Fermions at fillings 1/4, 2/5 and 3/5 of the lowest Landau level, with dipolar repulsion

Spin-polarized fermions on the infinite plane are confined to the lowest Landau level, with ν particles per flux quantum. Lengths are in magnetic lengths. Parallel dipoles stand side by side in a frozen Gaussian transverse state with oscillator length 0.5. The net contact term is tuned to zero, and the rest falls as 1/r³. The pair potential is v(r) = (4/√π) ∫₀^∞ s² exp(−s²r²) ds/(1 + 0.5s²)^(3/2). We bound ε, the least interaction energy per particle less the uniform mean field, in this projected model.

Bounds are rounded outwards: lower ones and their terms down, and upper ones (the trial states' energies) up. Gaps and percentages come from the printed numbers.

The guiding centres Rⱼ have a structure factor s = ⟨|Σⱼ exp(ik·Rⱼ)|²⟩/N ≥ 0, averaged over angles and without the mean density's peak. Write x = k² and [f] = ∫s f exp(−x/2) dx. A particle has on average aₘ = 2ν − 2(−1)ᵐ + [Lₘ] ≥ 0 partners of relative angular momentum m, with Laguerre's Lₘ(x). The statistics make aₘ = 0 for even m. Pairs of holes can't be negative in number either, so aₘ ≥ 8 − 4/ν for odd m. With U = v̂/(4π), ε = ε₀ + [U]/2, where ε₀ = −½∫U exp(−x/2) dx = −0.42065, rounded down. Since s ≥ 0, any W ≤ U has [W] ≤ [U]. A certificate is a W whose moment the constraints bound from below. Interval arithmetic proves each inequality for all x > 0.

Those are the pair constraints. For three-fermion operators O, ⟨O†O + OO†⟩ ≥ 0 gives matrix conditions on the same unknowns. T2 is for a pair with odd m and a hole with angular momentum j about it, up to some m + j. Its diagonal is aₘ/4 + [ψ] ≥ 1, where ψ = 2(i!/(i + l)!) xˡ Lᵢ⁽ˡ⁾(x)² exp(−x/2), i = min(m, j) and l = |m − j|. T1 is for three particles, up to some total angular momentum, and starts with 3a₁ + a₃ ≥ 16 − 16/(3ν).

ν = 1/4. Use T2 for m = 1 and j = 2, with ψ = x(2 − x)² exp(−x/2).
W = 0.44L₀ + 0.0665L₁ + 0.012L₂ + 0.002L₃ + 0.006ψ = 0.5205 − 0.0965x + 0.018x²/2 − 0.002x³/6 + 0.006ψ ≤ U

x | 0.5 | 1 | 2 | 4 | 6.7 | 9.8 | 15
U | 0.5255 | 0.4483 | 0.3625 | 0.2747 | 0.2130 | 0.1717 | 0.1311
W | 0.4797 | 0.4363 | 0.3608 | 0.2702 | 0.2089 | 0.1521 | −0.0186

So [W] = 0.773 − 1.041ν + 0.065a₁ + 0.002a₃ + 0.006(a₁/4 + [ψ] − 1), and ε ≥ −0.42065 + 0.25637 = −0.16428.

ν = 2/5.
W = 0.433L₀ + 0.06L₁ + 0.012L₂ + 0.003L₃ = 0.508 − 0.093x + 0.021x²/2 − 0.003x³/6 ≤ U

x | 0.5 | 1 | 2 | 2.8 | 4 | 7.2 | 10 | 15
U | 0.5255 | 0.4483 | 0.3625 | 0.3197 | 0.2747 | 0.2049 | 0.1696 | 0.1311
W | 0.4641 | 0.4250 | 0.3600 | 0.3189 | 0.2720 | 0.1961 | 0.1280 | −0.2120

So [W] = 0.3656 + 0.051a₁ + 0.003(3a₁ + a₃ − 8/3), and ε ≥ −0.42065 + 0.18280 = −0.23785.

ν = 3/5. Use the same certificate.

So [W] ≥ 0.24373 + 0.051(a₁ − 4/3) + 0.003(3a₁ + a₃ − 64/9), and ε ≥ −0.42065 + 0.12186 = −0.29879.

Upper bounds come from Hartree–Fock states. Uniform occupation gives νε₀, and each density wave adds its direct energy less its exchange. One crystal that converged poorly is left out.

State | ν = 1/4 | ν = 2/5 | ν = 3/5
uniform occupation | −0.1051 | −0.1682 | −0.2523
stripes | −0.1428 (period 4.2) | −0.2061 (period 3.9) | −0.2776 (period 3.9)
triangular Wigner crystal | −0.1545 | −0.2142 | −0.2830 (of holes)
triangular crystal of 2-particle bubbles | – | −0.1979 | −0.2721 (of holes)

Optimized lower bounds follow, first from the pair constraints up to a given m, and last with one group of them left out.

Constraints | ν = 1/4 | ν = 2/5 | ν = 3/5 | Time
s ≥ 0 alone | −0.4207 | −0.4207 | −0.4207 | –
m ≤ 1 | −0.1763 | −0.2422 | −0.3017 | 0.03 s
m ≤ 3 | −0.1629 | −0.2390 | −0.2996 | 0.04 s
m ≤ 5 | −0.1616 | −0.2378 | −0.2988 | 0.04 s
m ≤ 7 | −0.1616 | −0.2378 | −0.2988 | 0.05 s
m ≤ 11 | −0.1615 | −0.2374 | −0.2985 | 0.08 s
m ≤ 15 | −0.1614 | −0.2374 | −0.2985 | 0.09 s
m ≤ 19 | −0.1614 | −0.2374 | −0.2985 | 0.1 s
pairs and T1 to 15 | −0.1614 | −0.2363 | −0.2977 | 0.1 s
pairs and T2 to 4 | −0.1614 | −0.2374 | −0.2985 | 0.1 s
pairs and T2 to 10 | −0.1610 | −0.2333 | −0.2958 | 0.6 s
pairs and T1 to 15 and T2 to 16 | −0.1602 | −0.2325 | −0.2953 | 2.2 s
m ≤ 19 without the statistics' zeros | −0.1615 | −0.2389 | −0.2995 | –
m ≤ 19 without aₘ ≥ 0 | −0.2091 | −0.2514 | −0.2985 | –
m ≤ 19 without hole pairs | – | – | −0.3078 | –

With gaps relative to the best trial state's gain over uniform occupation:
At ν = 1/4, −0.1602 ≤ ε ≤ −0.1545 (12%); T1 and T2 close 17% of the gap that pairs leave.
At ν = 2/5, −0.2325 ≤ ε ≤ −0.2142 (40%); T1 and T2 close 21% of the gap that pairs leave.
At ν = 3/5, −0.2953 ≤ ε ≤ −0.2830 (40%); T1 and T2 close 21% of the gap that pairs leave.

The first amplitudes at the relaxations' optima are uncertified, and 0 means under 0.0005.

m | 1 | 3 | 5 | 7
pseudopotential Vₘ | 0.102 | 0.0240 | 0.0113 | 0.00680
ν = 1/4: aₘ with pair constraints | 0 | 0 | 0.60 | 5.27
with T1 and T2 | 0 | 0 | 2.27 | 1.19
in the best trial state | 0.06 | 0.54 | 1.42 | 1.78
ν = 2/5: aₘ with pair constraints | 0 | 2.04 | 4.32 | 0.12
with T1 and T2 | 0.05 | 3.03 | 1.69 | 0.69
in the best trial state | 0.58 | 2.01 | 2.11 | 1.28
ν = 3/5: aₘ with pair constraints | 1.33 | 2.70 | 4.22 | 1.41
with T1 and T2 | 1.37 | 3.35 | 2.46 | 1.80
in the best trial state | 1.72 | 2.68 | 2.74 | 2.19